The best order of 5 unequal parallel dipoles in a linear harmonic trap

5 classical particles move on the x axis: 3 of kind A (moment q = 2, trap energy x²) and 2 of kind B (moment q = 9, trap energy 4.5x²). A pair at distance r adds qq′/r³. Find the order in the ground state, and enclose its energy E₀.

Bounds, including the cost of other orders, are rounded outwards (lower ones down, upper ones up), and the closest rival's energy down and its slack up. Percentages come from the printed bounds.

Clusters first. Write each trap energy as kx²/2. The k total 24, so Lagrange's identity bounds the trap energy below by Σ_pairs kk′r²/48, and each pair can be minimized alone.
pair | number | energy | best r | minimum
AA | 3 | (1/12)r² + 4/r³ | 2.352 | 0.7684
AB | 6 | (3/8)r² + 18/r³ | 2.352 | 3.4579
BB | 1 | (27/16)r² + 81/r³ | 2.352 | 15.5606
So E₀ ≥ 38.61. The sum of a triple's three such pair energies has the minimum (certified as below) AAA 3.044 (×1), ABA 8.671 (×6), ABB 26.316 (×3). Each pair lies in 3 triples, and dividing the total by 3 gives E₀ ≥ 44.67. The 5 clusters of 4, divided by 3, give 51.24.

In a fixed order each pair energy is convex in x′ − x, so it lies above its tangent at trial positions, a constant force 3qq′/r⁴. The particles then decouple. With G the net force on one from the others, minimizing kx²/2 − Gx gives E ≥ E_trial − Σ (kx − G)²/(2k) for that whole order. Take AABBA at −3.42, −2.22, −0.69, 1.27, 3.02. For each later particle, a row gives the distance, the pair energy and the force on that particle.
A₁ | 1.2, 2.31481, 5.787 | 2.73, 0.88468, 0.972 | 4.69, 0.17448, 0.112 | 6.44, 0.01498, 0.007
A₂ | 1.53, 5.02572, 9.854 | 3.49, 0.42344, 0.364 | 5.24, 0.0278, 0.016
B₃ | 1.96, 10.75763, 16.466 | 3.71, 0.35249, 0.285
B₄ | 1.75, 3.3586, 5.758
particle | G | kx | slack
A₁ | −6.878 | −6.84 | 0.000361
A₂ | −4.447 | −4.44 | 1.23×10⁻⁵
B₃ | −5.925 | −6.21 | 0.00451
B₄ | 11.184 | 11.43 | 0.00336
A₅ | 6.066 | 6.04 | 0.000169
The rows' pair energies sum to 3.38895 + 5.47696 + 11.11012 + 3.3586, and the trap adds 35.14570. The minimum for AABBA is therefore in [58.4719, 58.4804].

trial for AABBA | lower | upper | gap/E₀
equal spacing 1.6 from −3.6, matched to the equilibrium | −2 | 64 | 113%
equilibrium rounded to 0.1 | 57.5 | 58.6 | 1.9%
equilibrium rounded to 0.01 | 58.4719 | 58.4804 | 0.015%
equilibrium rounded to 0.001 | 58.479541 | 58.479560 | 3.2×10⁻⁵%
Measured from the final upper bound, the cluster bounds leave 34%, 24% and 12%.

The closest rival, ABABA, taken at −3.1, −1.4, 0, 1.4, 3.1, has the unbalanced forces −0.5352, 0.9237, 0, −0.9237, 0.5352, so it can't go below its energy less its slack, 61.677 − 0.239 = 61.438. Certifying all 6 orders (up to reflection) at their equilibria, in interval arithmetic, took under 0.01 s.
rank | order | spacings | E, at least
1 | AABBA | 1.20, 1.53, 1.95, 1.75 | 58.479557
2 | ABABA | 1.73, 1.39, 1.39, 1.73 | 61.65
3 | AAABB | 1.16, 1.04, 1.42, 1.97 | 64.21
4 | AABAB | 1.19, 1.51, 1.39, 1.41 | 64.69
5 | ABAAB | 1.72, 1.34, 0.94, 1.36 | 69.71
6 | BAAAB | 1.34, 0.91, 0.91, 1.34 | 78.64
The first equilibrium's energy is at most 58.479558. So 58.479557 ≤ E₀ ≤ 58.479558, and the ground state is AABBA. Any inequivalent order costs at least 3.1 more, about 5.3% of E₀.